Zero-point isotope shift between ²⁴Mg⁶⁹Ga and ²⁶Mg⁶⁹Ga

The ²Π state of ²⁴Mg⁶⁹Ga, not rotating and with electron spin ignored, is modelled in cm⁻¹ on the whole line by

H = −2.42538 d²/dx² + V, V = 2786y² + 50y³ − 290y⁴ − 140y⁵, y = 1 − e⁻ˣ < 1.

Here x = 1.6(r − 2.848) for a bond length r in Å, and the reduced mass 17.7933 u gives the kinetic coefficient K = 2.42538. V was fitted to CCSD(T)/def2-TZVPP energies from 2.54 to 3.60 Å (rms error 0.3 cm⁻¹ about its unrounded minimum) and made to keep a single well outside that range; the rounded numbers define H.

For ²⁶Mg⁶⁹Ga (reduced mass 18.8695 u) V is the same and K = 2.28705. With E(K) the lowest eigenvalue, bound Δ = E(2.42538) − E(2.28705), and the rms spread of r in ²⁴Mg⁶⁹Ga. All claims are about this model, not about experiment.

Bounds, including derived ones and any figure marked "at least", are rounded outwards (lower ones down, upper ones up). Percentages of Δ come from the printed bounds, and ⟨V⟩ is the printed upper bound less the kinetic energy.

Sturm's theorem gives V ≥ 2406y², a Morse curve, so at each K used below

E(K) ≥ √(2406K) − K/4.

This is 75.78 for ²⁴Mg⁶⁹Ga and 73.60 for ²⁶Mg⁶⁹Ga. The state exp(−px − be⁻ˣ) has kinetic energy Kp/2. For ²⁴Mg⁶⁹Ga, p = 33.21 and b = 33.7 give 40.27343 and ⟨V⟩ ≈ 41.14637, so E ≤ 81.41980, with energy variance 0.1711. For ²⁶Mg⁶⁹Ga, p = 34.21 and b = 34.7 give 39.11999 and ⟨V⟩ ≈ 39.96577, so E ≤ 79.08576, with energy variance 0.1603. From V ≥ 2400y², the next levels are at least 223.4 and 217.1. Temple's inequality subtracts 0.1711/141.98 and 0.1603/138.01, leaving the lower bounds 81.41859 and 79.08459.

Subtracting gives −4 ≤ Δ ≤ 8 with the Morse bound, which does not even fix the sign. But H is linear in K, so E(K) is concave, and the slope Δ/0.13833 lies between those of chords reaching a distance h further out on either side, to fictitious masses. Errors in E are then multiplied by 0.13833/h, while curvature costs more as h grows. With h = 1, the Morse formula gives E(3.42538) ≥ 89.92 and E(1.28705) ≥ 55.32, so

(89.92 − 81.4198)/1 ≤ Δ/0.13833 ≤ (79.08576 − 55.32)/1, or 1.1 ≤ Δ ≤ 3.3.

The table repeats this with three grades of bound on E, each also calculated at the fictitious masses. The last multiplies the trial state by a sextic in y (4 ms per mass), which gives [81.4194805, 81.4194810] and [79.0854304, 79.0854309] for the two real ones.

Δ from | Morse | Temple | Temple, 7 functions
subtraction | [−4, 8] | [2.3328, 2.3353] | [2.3340496, 2.3340506]
h = 1 | [1.1, 3.3] | [2.09, 2.72] | [2.09, 2.72]
h = 0.3 | [−0.6, 4.9] | [2.23, 2.46] | [2.23, 2.46]
h = 0.09 | [−7, 11] | [2.27, 2.40] | [2.27, 2.40]
h = 0.02 | [−37, 41] | [2.286, 2.383] | [2.294, 2.375]
h = 0.005 | [−154, 154] | [2.26, 2.41] | [2.298, 2.371]

With the Morse bound, chords at h = 1 narrow the width from 514% of Δ to 94%. With Temple's, subtraction (0.11% of Δ) beats the best chords (4.2%, at h = 0.02). With 7 functions, subtraction (4.3×10⁻⁵% of Δ) beats the best chords (3.1%, at h = 0.005). The table's best ends give 2.3340496 ≤ Δ ≤ 2.3340506 cm⁻¹. The harmonic rule √2786·(√2.42538 − √2.28705) = 2.37857 is too high by at least 0.044; less the Morse term 0.13833/4 it is 2.34399, too high by at least 0.0099.

The slope dE/dK is ⟨−d²/dx²⟩. Chords to K = 2.42538 ± 0.002, with 11 functions, put it between 16.6208 and 16.6279, so Heisenberg's inequality gives Var x ≥ 1/(4·16.6279). In the other direction, the sum rule Σₙ(Eₙ − E₀)|x₀ₙ|² = 2.42538 gives Var x ≤ 2.42538/(E₁ − E₀). From V ≥ 2400y², E₂ ≥ 366, and Lehmann's method with 10 functions proves E₁ − E₀ ≥ 158.909. Dividing by the scale 1.6 Å⁻¹, the rms spread of r in ²⁴Mg⁶⁹Ga lies in [7.663, 7.722] pm. A grid solution has 7.693 pm, with 1.5% of the sum rule beyond n = 1 (both uncertified). The harmonic value 7.5913 pm is too low by at least 0.071 pm.

Gaps and ratios use the printed bounds unless stated. Intermediate decimals and uncertified values are each rounded from full precision.